Consistent marginals for the spin-(3/2, ½) Heisenberg bond-alternating chain with single-ion anisotropy and a staggered field along z

Each cell n ∈ ℤ has spins aₙ and bₙ of lengths 3/2 and ½ (ħ = 1), and

H = Σₙ [−aₙ·bₙ + 0.5 bₙ·aₙ₊₁ − (aᶻₙ)² + 0.25 aᶻₙ − 0.25 bᶻₙ].

Bound the ground-state energy per cell, e, by requiring a cluster's density matrix to look translation invariant.

Gaps and percentages come from the printed, rounded numbers, unless stated otherwise.

On the consecutive sites b₁, a₂, b₂, a₃, b₃ (written b₁…b₃), sharing each term equally among its copies gives

K = −(1/2) [a₂·b₂ + a₃·b₃ + (aᶻ₂)² + (aᶻ₃)²] + (1/4) (b₁·a₂ + b₂·a₃) + (1/8) (aᶻ₂ + aᶻ₃) − (1/12) (bᶻ₁ + bᶻ₂ + bᶻ₃),

whose translates add up to H. The lowest sectors of K begin at −3.365 for total Sᶻ = −7/2 (5 states), −3.275 for −5/2 (12), −3.393 for −½ (26) and −3.470641 for ½ (26). So e ≥ −3.47065 (bounds are verified and rounded outwards). Averaged over translations, the true state has the same reduced density matrix (marginal) on b₁a₂b₂ and b₂a₃b₃, and minimizing ⟨K⟩ under that condition raises the bound to −3.42061. To see what matters, each row below requires one more operator to have the same mean on all its copies in the cluster. Each was picked for its gain and simplicity, from up to 13 tried at that step.

operator | copies' means in the previous optimal density matrix | e ≥ | part of the full gain so far | lost if only this row is dropped (from unrounded values)
aᶻₙ | −1.48, 1.49 | −3.43160 | 78% | under 0.1%
(aᶻₙ)³bᶻₙ | 1.603, 1.666 | −3.42347 | 94% | 15%
bₙ·aₙ₊₁ | −0.955, −0.899 | −3.42205 | 97% | 3%
bᶻₙ | 0.003, 0.002, 0.011 | −3.42152 | 98% | 1%

The multipliers of these conditions add terms that cancel between translates. Rounded, they give the certificate

K′ = −0.5 a₂·b₂ − 0.5 a₃·b₃ + 0.2 b₁·a₂ + 0.3 b₂·a₃ − 0.5 (aᶻ₂)² − 0.5 (aᶻ₃)² + 0.15 aᶻ₂ + 0.1 aᶻ₃ − 0.05 bᶻ₁ − 0.2 bᶻ₂ − 0.15 (aᶻ₂)³bᶻ₂ + 0.15 (aᶻ₃)³bᶻ₃.

The lowest sectors of K′ begin at −3.243 for total Sᶻ = −7/2, −3.232 for −5/2, −3.421 for −½ and −3.42381 for ½. So e ≥ −3.42381. The last row's −3.42152 uses the multipliers before rounding, and the full −3.42061 uses all the conditions, in separate certificates.

Matrix-product states of bond dimension χ give e ≤ −3.4187 (χ = 2), −3.420116 (χ = 4) and −3.420117 (χ = 8 to 32). The best product state found has −3.375000, so the correlation energy is about 0.045117. The table's three lower bounds impose no condition, equal means for the terms of H, and equal marginals. The gap from the third to −3.420117 is given relative to the correlation energy.

best cluster tried of each length | states | no condition | terms of H | marginals | gap | time
a₁b₁a₂ | 32 | −3.560 | −3.4248 | −3.4244 | 9.5% | 0.07 s
a₁…b₂ | 64 | −3.462 | −3.4248 | −3.42347 | 7.4% | 0.1 s
b₁…b₃ | 128 | −3.47065 | −3.4234 | −3.42061 | 1.1% | 0.2 s
a₁…b₃ | 512 | −3.522 | −3.4213 | −3.420131 | 0.031% | 0.7 s
b₁…b₄ | 1024 | −3.550 | −3.42090 | −3.420124 | 0.016% | 4 s

Hence −3.420124 ≤ e ≤ −3.420117. The lower bound comes from the marginals on b₁…b₄, by a separate certificate that is not printed. On b₁…b₄, operators outside H close 99% of the gap left at −3.42090.

uncertified mean | optimum on 5 spins | on 7 | trial state
aₙ·bₙ | 0.735 | 0.734 | 0.734
bₙ·aₙ₊₁ | −0.918 | −0.916 | −0.916
(aᶻₙ)² | 2.226 | 2.227 | 2.227
aᶻₙ | −0.003 | −0.002 | −0.002
bᶻₙ | 0.003 | 0.002 | 0.002
(aᶻₙ)³bᶻₙ | 1.627 | 1.629 | 1.629

The optimum has entropy 1.00 bits on b₁…b₃ but 1.11 on b₁a₂b₂, a drop that no translation-invariant state can have. On b₁…b₄ the drop is 0.011 bits.

With coefficient g on O = −aᶻₙ + bᶻₙ, equal marginals within a₁…b₃ and freshly optimized trial states with χ ≤ 16 give:

g | e ≥ | e ≤ | product state | gap | ⟨O⟩ at the optimum | in the trial state
−0.125 | −3.419671 | −3.419658 | −3.375000 | 0.029% | 0.002 | 0.002
−0.25 | −3.420131 | −3.420117 | −3.375000 | 0.031% | 0.005 | 0.005
−0.375 | −3.420917 | −3.420903 | −3.375000 | 0.030% | 0.008 | 0.008
−0.5 | −3.422063 | −3.422047 | −3.375000 | 0.034% | 0.011 | 0.011
−0.75 | −3.66476 | −3.66402 | −3.52920 | 0.55% | 1.817 | 1.819